Three bosons in a quartic double well, in one dimension

Three bosons (ħ = m = 1) move in the continuum on the whole line, in the potential v(x) = 0.25x⁴ − x². They have the softened dipolar repulsion w(r) = 2/(r² + 0.5625)^(3/2). E is the lowest level, and E′ the second level.

Bounds, including those on orbital energies and Onsager's cost, are rounded outwards (lower ones down, upper ones up). Tabulated gaps come from the printed numbers.

Cutting the line at ±4 with Neumann conditions can only lower E, and v ≥ 48.000 outside. With one, two or three particles out there, their repulsion dropped and the rest bounded as below, the energy is at least −0.024 + 48.000 = 47.976, −0.300 + 2 × 48.000 = 95.700 or 3 × 48.000 = 144.000. So a lower bound for |x| < 4 holds on the whole line, up to 47.976.

Inside the cuts, orbitals 1 to 4 have energies of at least −0.300, 0.046, 1.227, 2.459. Dropping w gives E ≥ −3 × 0.300 = −0.900.

Onsager: w is positive definite, so the three particles with countercharges 0.8, 0.8 and 0.8 at −1.5, 0 and 1.5 have energy ≥ 0, self-terms included. In place of their repulsion, v gains 0.8w(|x + 1.5|) + 0.8w(|x|) + 0.8w(|x − 1.5|), at a cost of ½(3 + 0.8² + 0.8² + 0.8²)w(0) + 1.28w(1.5) + 0.64w(3) ≤ 12.249. The new levels inside the cuts give E ≥ 3 × 3.101 − 12.249 = −2.946, worse than dropping w.

A preliminary trial state gives E ≤ 1.87. Bazley's inequality w ≥ P[P(w + c)⁻¹P]⁻¹P − c holds for any projection P and shift c > 0. If P keeps the orbital products with energy under the cutoff 1.87 + 3c, all others stay at or above 1.87, and a finite matrix gives the bound. Projected singly, the pairs in the orbitals (1,1,1), even or odd under exchange, would trade means for harmonic means:
pair | number | ⟨w⟩ | 1/⟨1/(w + 0.5)⟩ − 0.5
(1,1) even | 3 | 1.541 | 0.676
First order is about −0.900 + 3 × 1.541 ≈ 3.723. The cutoff 3.37 keeps 13 states and gives 1.732. The best trial state's main configurations in the first eight orbitals have these uncertified weights.
orbitals | energy | in that matrix's lowest state | in the best trial state
(1,1,1) | −3 × 0.300 = −0.900 | 0.6165 | 0.5584
(1,2,2) | −0.300 + 2 × 0.046 = −0.208 | 0.2522 | 0.2297
(1,1,3) | −2 × 0.300 + 1.227 = 0.627 | 0.0929 | 0.0840
(2,2,3) | 2 × 0.046 + 1.227 = 1.319 | 0.0151 | 0.0259
(2,3,4) | 0.046 + 1.227 + 2.459 = 3.732 | left out | 0.0208
(1,3,3) | −0.300 + 2 × 1.227 = 2.154 | 0.0115 | 0.0173
(3,3,3) | 3 × 1.227 = 3.681 | left out | 0.0147
all others | – | 0.0118 | 0.0492

Rayleigh–Ritz with walls at ±4 gives upper bounds, and gaps are relative to w's effect, 2.77.
c | cutoff | Neumann states | lower | upper | gap | time
0.5 | 3.37 | 13 | 1.73 | 2.17 | 16% | 40 ms
2 | 7.87 | 39 | 1.859 | 1.873 | 0.51% | 30 ms
5 | 16.87 | 123 | 1.86793 | 1.86880 | 0.031% | 50 ms
10 | 31.87 | 376 | 1.868484 | 1.868519 | 0.0013% | 0.12 s
20 | 61.87 | 1331 | 1.8685057 | 1.8685095 | 0.00014% | 1.1 s
So 1.8685057 ≤ E ≤ 1.8685095. Even without w, the enclosures of the orbital energies would leave a gap of 2.5×10⁻⁶. The trial state has ⟨Σw⟩ ≈ 1.98 and largest natural occupations 2.190, 0.596, 0.184, 0.024.

The same method encloses the other states.
state | bound without w (inside the cuts) | main orbitals and weight | lower | upper | minus E
second level | −0.554 | (2,2,2), 60% | 2.8359467 | 2.8359526 | [0.9674372, 0.9674469]
third level | −0.208 | (2,2,3), 42% | 4.1171922 | 4.1171990 | [2.2486827, 2.2486933]

Other repulsions give:
w | E | E′ − E
0.2/(r² + 0.5625)^(3/2) | [−0.48673, −0.48670] | [0.50813, 0.50819]
0.5/(r² + 0.5625)^(3/2) | [0.02043, 0.02049] | [0.63351, 0.63366]
1/(r² + 0.5625)^(3/2) | [0.73085, 0.73095] | [0.74425, 0.74453]
3/(r² + 0.5625)^(3/2) | [2.74873, 2.74875] | [1.18929, 1.18934]